Be₂⁷⁺ at a bond length of 0.8, lowest σu state: bounding the mean square distance from the axis from both sides by a moment bootstrap

An electron moves around two fixed nuclei on the z axis: A, of charge 4, at z = −0.4, and B, of charge 4, at z = 0.4. Its distances are a from A and b from B. E is the lowest level with angular momentum 0 about the z axis that is odd in z. In atomic units, without the constant Coulomb energy between A and B,
  H = −∇²/2 + V, with V = −4/a − 4/b.
Take it as known from a trial state that E ≤ −11.2354. The trial state's other means are not bounds, however. The task is to bound the mean square distance from the axis in the exact state, without a basis set.

Use the prolate spheroidal coordinates λ = 5(a + b)/4 and μ = 5(a − b)/4, and let p = λ² − μ², so that λ ≥ 1, −1 ≤ μ ≤ 1 and V = −20λ/p. The lowest state is unique and has no nodes beyond those that its symmetry forces, so it is χ times a function of λ and μ that is even in μ, where χ = z. As ∇²χ = 0, ∇²(χf) = χΔf, where Δf = ∇²f + 2∇χ·∇f/χ. Then
  |∇λ|² = 25(λ² − 1)/(4p), |∇μ|² = 25(1 − μ²)/(4p), ∇λ·∇μ = 0, Δλ = 25λ/p − 25/(2λp), Δμ = 25/(2μp) − 25μ/p.
The quantity to bound is the mean of O = −4/25 + 4λ²/25 + 4μ²/25 − 4λ²μ²/25. In the trial state, which comes from a large variational calculation, this mean is about 0.101 (computed).

Let ψ be the lowest state, ⟨X⟩ the mean of X with weight |ψ|², and g = ∇ ln(ψ/χ). For any function f, ⟨f(H − E)⟩ = 0, which after integrating by parts reads
  ⟨f|g|²/2 + f(V − E) − Δf/4⟩ = 0.
For any vector field Y, integrating by parts gives
  ⟨Y·g + div Y/2⟩ = 0,
where div includes the weight |χ|², so that div(h∇v) = ∇h·∇v + hΔv. Here Y and ∇f must stay bounded near the charges, have no jumps, and grow at most like a power, so that no boundary term is left. The bootstrap keeps a few of these identities, forgets that they come from a wave function, and allows any probability distribution of the configuration and of g that satisfies them. The bound is the most extreme mean of any allowed distribution. An identity that this distribution already satisfies can't improve it alone. One that it violates may not either, if other distributions tie with it. To prove a bound, add the identities with multipliers, so that f and Y become sums. Completing the square in g gives
  ⟨f(V − E) − Δf/4 + div Y/2 − |Y|²/(2f)⟩ ≤ 0, provided that f ≥ 0.
As f ≥ 0, this stays true with E raised to −11.2354. Call the function in these brackets U. Then if O + U ≥ C everywhere, ⟨O⟩ ≥ C, and if O − U ≤ C everywhere, ⟨O⟩ ≤ C. “Proved” means that this was verified rigorously for all configurations by Bernstein subdivision. Proved bounds are rounded outwards. Limits are for ε → 0⁺, and a vanishing probability can still add to a mean that is large there. The distributions are rounded, so they meet even the kept identities only to within about 3% of their terms.

Each round scans a list of 26 simple identities for single additions, taking each f with its matching Y. It also looks for groups, by adding all the identities up to some degree and, if they gain, dropping the least useful in turn. It sets aside additions that gain too little, are numerically doubtful, or would bring more than 6 new identities or 14 in all. Of the rest it keeps the one with the largest estimate of ln(old gap/new gap)/(n + 1), even if another has a better bound. Here n is the number of identities added, and the gap is to the trial state's mean of O. Any other additions shown are picked afterwards, and only if their bounds are worse and don't nearly tie. The tests on the distributions also come afterwards, and play no part in the choice.

First the lower bound. Start with (1) and (2):
  (1) f = 1: ⟨|g|²⟩/2 − 20⟨λ/p⟩ − E = 0.
  (2) Y = ∇λ: ⟨∇λ·g⟩ + 25⟨λ/p⟩/2 − 25⟨1/(λp)⟩/4 = 0.
These alone give nothing beyond the range of O itself (computed).

Round 1. Some of the candidate identities:
  (3) Y = λμ∇μ: ⟨λμ∇μ·g⟩ + 75⟨λ/p⟩/8 − 125⟨λμ²/p⟩/8 = 0.
  (4) Y = μ∇μ: ⟨μ∇μ·g⟩ + 75⟨1/p⟩/8 − 125⟨μ²/p⟩/8 = 0.
  (5) Y = μ²∇λ: ⟨μ²∇λ·g⟩ + 25⟨λμ²/p⟩/2 − 25⟨μ²/(λp)⟩/4 = 0.
  (6) f = λ: ⟨λ|g|²⟩/2 + 25⟨1/(λp)⟩/8 − 25⟨λ/p⟩/4 − 20⟨λ²/p⟩ − E⟨λ⟩ = 0.
  (7) Y = λ∇λ: ⟨λ∇λ·g⟩ + 125⟨λ²/p⟩/8 − 75⟨1/p⟩/8 = 0.
Adding identities to those kept so far would give (computed):
  (3): no gain (meaning under about 1% of what is left to gain)
  (4), (5) and (6): ⟨O⟩ ≥ 0.044
  (6) and (7): no gain
Keep (4), (5) and (6). Leaving one of them out would give, for example (computed):
  (4) and (5) alone: ⟨O⟩ ≥ 0.022
  (4) and (6) alone: no gain
With f = 0.0266 + 0.004λ and Y = (0.11 − 0.04μ²)∇λ − 0.03μ∇μ, ⟨O⟩ ≥ 0.042 is proved.
The allowed distribution with the smallest ⟨O⟩ is about this one (computed), which no wave function has:
  probability 0.607 at λ = 1.36, μ = 0.69 (0.27 from B), with g = −2.84∇λ + 0.65∇μ
  probability 0.3 at λ = 2.06, μ = 1 (on the axis, 0.42 from B), with g = −2.01∇λ + 0.861∇μ
  probability 0.093 at λ = 1, μ = 0.89 (between A and B, 0.044 from B), with g = −2.56∇λ + 0.873∇μ

Round 2. Some of the candidate identities, tested on this distribution with E = −11.2354:
  (8) f = μ²: ⟨μ²|g|²⟩/2 − 75⟨1/p⟩/8 + 125⟨μ²/p⟩/8 − 20⟨λμ²/p⟩ − E⟨μ²⟩ = 0.
    Here the left side is 8.6 − 9.2 + 10.3 − 16.6 + 7.4 ≈ 0.5.
  (9) f = λ²: ⟨λ²|g|²⟩/2 + 75⟨1/p⟩/8 − 125⟨λ²/p⟩/8 − 20⟨λ³/p⟩ − E⟨λ²⟩ = 0.
    Here the left side is 34.4 + 9.2 − 25.9 − 47.4 + 28.0 ≈ −1.7.
  (10) f = λμ²: ⟨λμ²|g|²⟩/2 − 75⟨λ/p⟩/8 + 25⟨μ²/(λp)⟩/8 + 75⟨λμ²/p⟩/8 − 20⟨λ²μ²/p⟩ − E⟨λμ²⟩ = 0.
    Here the left side is 14.3 − 11.6 + 1.7 + 7.8 − 22.7 + 12.2 ≈ 1.7.
  (11) f = λ³: ⟨λ³|g|²⟩/2 + 75⟨λ/p⟩/4 − 225⟨λ³/p⟩/8 − 20⟨λ⁴/p⟩ − E⟨λ³⟩ = 0.
    Here the left side is 57.9 + 23.2 − 66.6 − 72.5 + 47.7 ≈ −10.3.
  (12) f = λ²μ²: ⟨λ²μ²|g|²⟩/2 − 75⟨λ²/p⟩/8 + 75⟨μ²/p⟩/8 − 20⟨λ³μ²/p⟩ − E⟨λ²μ²⟩ = 0.
    Here the left side is 24.9 − 15.5 + 6.2 − 33.8 + 21.1 ≈ 2.9.
  (3) as above.
    Here the left side is 1.3 + 11.6 − 13.0 ≈ −0.1.
  (7) as above.
    Here the left side is −16.8 + 25.9 − 9.2 ≈ −0.1.
  (13) Y = λ²∇λ: ⟨λ²∇λ·g⟩ + 75⟨λ³/p⟩/4 − 25⟨λ/p⟩/2 = 0.
    Here the left side is −28.3 + 44.4 − 15.5 ≈ 0.6.
Adding identities to those kept so far would give (computed):
  (8), (9), (10), (11) and (12): ⟨O⟩ ≥ 0.077
  (8): ⟨O⟩ ≥ 0.045
  (3): no gain
  (7): no gain
  (9) and (13): no gain
Keep (8), (9), (10), (11) and (12). Leaving one of them out would give, for example (computed):
  (8), (9), (10) and (12) alone: ⟨O⟩ ≥ 0.055
  (8), (9), (10) and (11) alone: ⟨O⟩ ≥ 0.074
With f = 0.0602 + 0.1244λ − 0.05λ² + 0.012μ² + 0.006λ³ + 0.002λμ² + 0.005λ²μ² and Y = (0.416 − 0.0009μ²)∇λ − 0.104μ∇μ, ⟨O⟩ ≥ 0.076 is proved.
The allowed distribution with the smallest ⟨O⟩ is about this one (computed), which no wave function has:
  probability 0.555 at λ = 1.41, μ = 0.72 (0.28 from B), with g = −2.51∇λ + 0.45∇μ
  probability 0.15 at λ = 1.38, μ = 1 (on the axis, 0.15 from B), with g = −2.35∇λ + 0.59∇μ
  probability 0.14 at λ = 1, μ = 0.69 (between A and B, 0.12 from B), with g = −2.78∇λ + 0.48∇μ
  probability 0.11 at λ = 2.5, μ = 1 (on the axis, 0.60 from B), with g = −2.07∇λ + 0.52∇μ
  probability 0.045 at λ = 2.4, μ = 0 (in the midplane), with g = −2.71∇λ
  probability 0.19ε at λ = 1 + ε, μ = 1 (at B), with g = −2.6∇λ + 0.65∇μ

Round 3. Some of the candidate identities, tested on this distribution with E = −11.2354:
  (3) as above.
    Here the left side is 0.8 + 11.2 − 12.2 ≈ −0.2.
  (7) as above.
    Here the left side is −16.4 + 25.1 − 8.8 ≈ −0.1.
  (14) Y = μ³∇μ: ⟨μ³∇μ·g⟩ + 125⟨μ²/p⟩/8 − 175⟨μ⁴/p⟩/8 = 0.
    Here the left side is 0.33 + 9.45 − 9.71 ≈ 0.07.
Adding identities to those kept so far would give (computed):
  (3): ⟨O⟩ ≥ 0.0802
  (7): ⟨O⟩ ≥ 0.0840
  (3) and (7): ⟨O⟩ ≥ 0.0869
  (14): no gain
Keep (3) and (7). With f = 0.10128 + 0.1133λ − 0.073λ² − 0.019μ² + 0.01λ³ + 0.0317λμ² + 0.0005λ²μ² and Y = (0.4778 − 0.1λ + 0.063μ²)∇λ + (−0.0383μ − 0.05λμ)∇μ, ⟨O⟩ ≥ 0.0866 is proved.
One more round was tried, but did not end in a better proved bound.

Now the upper bound. Start with (1) and (2).
No bound is found with these alone, so the search first adds (11) and (15):
  (15) Y = λ³∇λ: ⟨λ³∇λ·g⟩ + 175⟨λ⁴/p⟩/8 − 125⟨λ²/p⟩/8 = 0.
With f = 0.008λ³ − 0.003 and Y = (0.02 + 0.013λ³)∇λ, ⟨O⟩ ≤ 0.36 is proved.
The allowed distribution with the largest ⟨O⟩ is about this one (computed), which no wave function has:
  probability 0.54 at λ = 1.12, μ = 1 (on the axis, 0.048 from B), with g = −4.64∇λ
  probability 0.46 at λ = 2.4, μ = 0 (in the midplane), with g = −1.86∇λ

Round 1. Some of the candidate identities, tested on this distribution with E = −11.2354:
  (7) as above.
    Here the left side is −28.1 + 48.8 − 20.6 ≈ 0.1.
  (4) as above.
    Here the left side is 0 + 20.6 − 33.2 ≈ −12.6.
  (5) as above.
    Here the left side is −15.7 + 29.7 − 11.8 ≈ 2.2.
  (6) as above.
    Here the left side is 50.6 + 6.0 − 16.1 − 62.5 + 19.2 ≈ −2.8.
  (16) Y = λμ²∇λ: ⟨λμ²∇λ·g⟩ + 125⟨λ²μ²/p⟩/8 − 75⟨μ²/p⟩/8 = 0.
    Here the left side is −17.5 + 41.6 − 19.9 ≈ 4.2.
Adding identities to those kept so far would give (computed):
  (7): no gain
  (4): ⟨O⟩ ≤ 0.218
  (5): ⟨O⟩ ≤ 0.273
  (6) and (7): ⟨O⟩ ≤ 0.279
  (16): ⟨O⟩ ≤ 0.210
Keep (16). With f = 0.0077λ³ − 0.0036 and Y = (−0.025 + 0.014λ³ + 0.036λμ²)∇λ, ⟨O⟩ ≤ 0.213 is proved.
The allowed distribution with the largest ⟨O⟩ is about this one (computed), which no wave function has:
  probability 0.538 at λ = 1.4, μ = 1 (on the axis, 0.16 from B), with g = −3.64∇λ
  probability 0.21 at λ = 2.6, μ = 0 (in the midplane), with g = −1.68∇λ
  probability 0.16 at λ = 1.22, μ = 0 (in the midplane), with g = −0.0406∇λ
  probability 0.092 at λ = 1.04, μ = 1 (on the axis, 0.016 from B), with g = −5.57∇λ

Round 2. Some of the candidate identities, tested on this distribution with E = −11.2354:
  (17) Y = λμ³∇μ: ⟨λμ³∇μ·g⟩ + 125⟨λμ²/p⟩/8 − 175⟨λμ⁴/p⟩/8 = 0.
    Here the left side is 0 + 30.6 − 42.8 ≈ −12.2.
  (4) as above.
    Here the left side is 0 + 17.1 − 26.4 ≈ −9.3.
  (8) as above.
    Here the left side is 31.2 − 17.1 + 26.4 − 39.1 + 7.1 ≈ 8.5.
  (5) as above.
    Here the left side is −15.4 + 24.5 − 9.3 ≈ −0.2.
  (7) as above.
    Here the left side is −25.4 + 42.0 − 17.1 ≈ −0.5.
Adding identities to those kept so far would give (computed):
  (17): ⟨O⟩ ≤ 0.160
  (4): ⟨O⟩ ≤ 0.176
  (5) and (8): ⟨O⟩ ≤ 0.194
  (5): no gain
  (7): no gain
Keep (17). With f = 0.0039 + 0.0096λ³ and Y = (0.007 + 0.018λ³ + 0.027λμ²)∇λ − 0.013λμ³∇μ, ⟨O⟩ ≤ 0.163 is proved.
The allowed distribution with the largest ⟨O⟩ is about this one (computed), which no wave function has:
  probability 0.49 at λ = 1.47, μ = 0.93 (0.22 from B), with g = −2.86∇λ + 0.45∇μ
  probability 0.26 at λ = 2.12, μ = 0 (in the midplane), with g = −1.87∇λ
  probability 0.25 at λ = 1, μ = 0.76 (between A and B, 0.096 from B), with g = −3.01∇λ + 0.42∇μ
  probability 0.25ε³ at λ = 1/ε + 1, μ = 0 (far away, in the midplane), with g = −1.88∇λ

Round 3. Some of the candidate identities, tested on this distribution with E = −11.2354:
  (4) as above.
    Here the left side is 0.6 + 9.6 − 10.5 ≈ −0.3.
  (6) as above.
    Here the left side is 21.4 + 2.7 − 7.9 − 33.4 + 17.1 ≈ −0.1.
  (9) as above.
    Here the left side is 34.4 + 9.6 − 26.1 − 46.9 + 27.8 ≈ −1.2.
  (13) as above.
    Here the left side is −27.6 + 44.0 − 15.9 ≈ 0.5.
  (7) as above.
    Here the left side is −16.5 + 26.1 − 9.6 ≈ 0.0.
Adding identities to those kept so far would give (computed):
  (4): no gain
  (4), (6), (9) and (13): ⟨O⟩ ≤ 0.130
  (9) and (13): no gain
  (13): no gain
  (6) and (7): ⟨O⟩ ≤ 0.157
Keep (4), (6), (9) and (13). Leaving one of them out would give, for example (computed):
  (4), (6) and (9) alone: ⟨O⟩ ≤ 0.152
  (4), (6) and (13) alone: ⟨O⟩ ≤ 0.154
With f = 0.0363 + 0.2λ − 0.13λ² + 0.03408λ³ and Y = (0.411 − 0.12λ² + 0.0543λ³ + 0.041λμ²)∇λ + (−0.09μ − 0.005λμ³)∇μ, ⟨O⟩ ≤ 0.132 is proved.
The allowed distribution with the largest ⟨O⟩ is about this one (computed), which no wave function has:
  probability 0.443 at λ = 1.29, μ = 0.83 (0.18 from B), with g = −2.41∇λ + 0.52∇μ
  probability 0.2 at λ = 1.93, μ = 0 (in the midplane), with g = −1.94∇λ
  probability 0.16 at λ = 1.6, μ = 1 (on the axis, 0.24 from B), with g = −2.4∇λ + 0.6∇μ
  probability 0.11 at λ = 1, μ = 0.75 (between A and B, 0.10 from B), with g = −2.62∇λ + 0.5∇μ
  probability 0.064 at λ = 2.5, μ = 1 (on the axis, 0.60 from B), with g = −2.39∇λ + 0.4∇μ
  probability 0.023 at λ = 3, μ = 0 (in the midplane), with g = −2.06∇λ

Round 4. Some of the candidate identities, tested on this distribution with E = −11.2354:
  (18) Y = μ⁴∇λ: ⟨μ⁴∇λ·g⟩ + 25⟨λμ⁴/p⟩/2 − 25⟨μ⁴/(λp)⟩/4 = 0.
    Here the left side is −5.51 + 6.90 − 1.97 ≈ −0.58.
  (5) as above.
    Here the left side is −6.49 + 9.25 − 2.83 ≈ −0.07.
  (3) as above.
    Here the left side is 0.7 + 10.7 − 11.6 ≈ −0.2.
  (7) as above.
    Here the left side is −16.3 + 24.5 − 8.2 ≈ 0.0.
Adding identities to those kept so far would give (computed):
  (18): ⟨O⟩ ≤ 0.1134
  (5): ⟨O⟩ ≤ 0.1289
  (3): ⟨O⟩ ≤ 0.1293
  (7): no gain
Keep (18). With f = 0.0629 + 0.235λ − 0.122λ² + 0.02744λ³ and Y = (0.5724 − 0.09λ² + 0.0375λ³ + 0.064λμ² − 0.037μ⁴)∇λ + (0.0035λμ³ − 0.144μ)∇μ, ⟨O⟩ ≤ 0.114 is proved.

Together, 0.0866 ≤ ⟨O⟩ ≤ 0.114.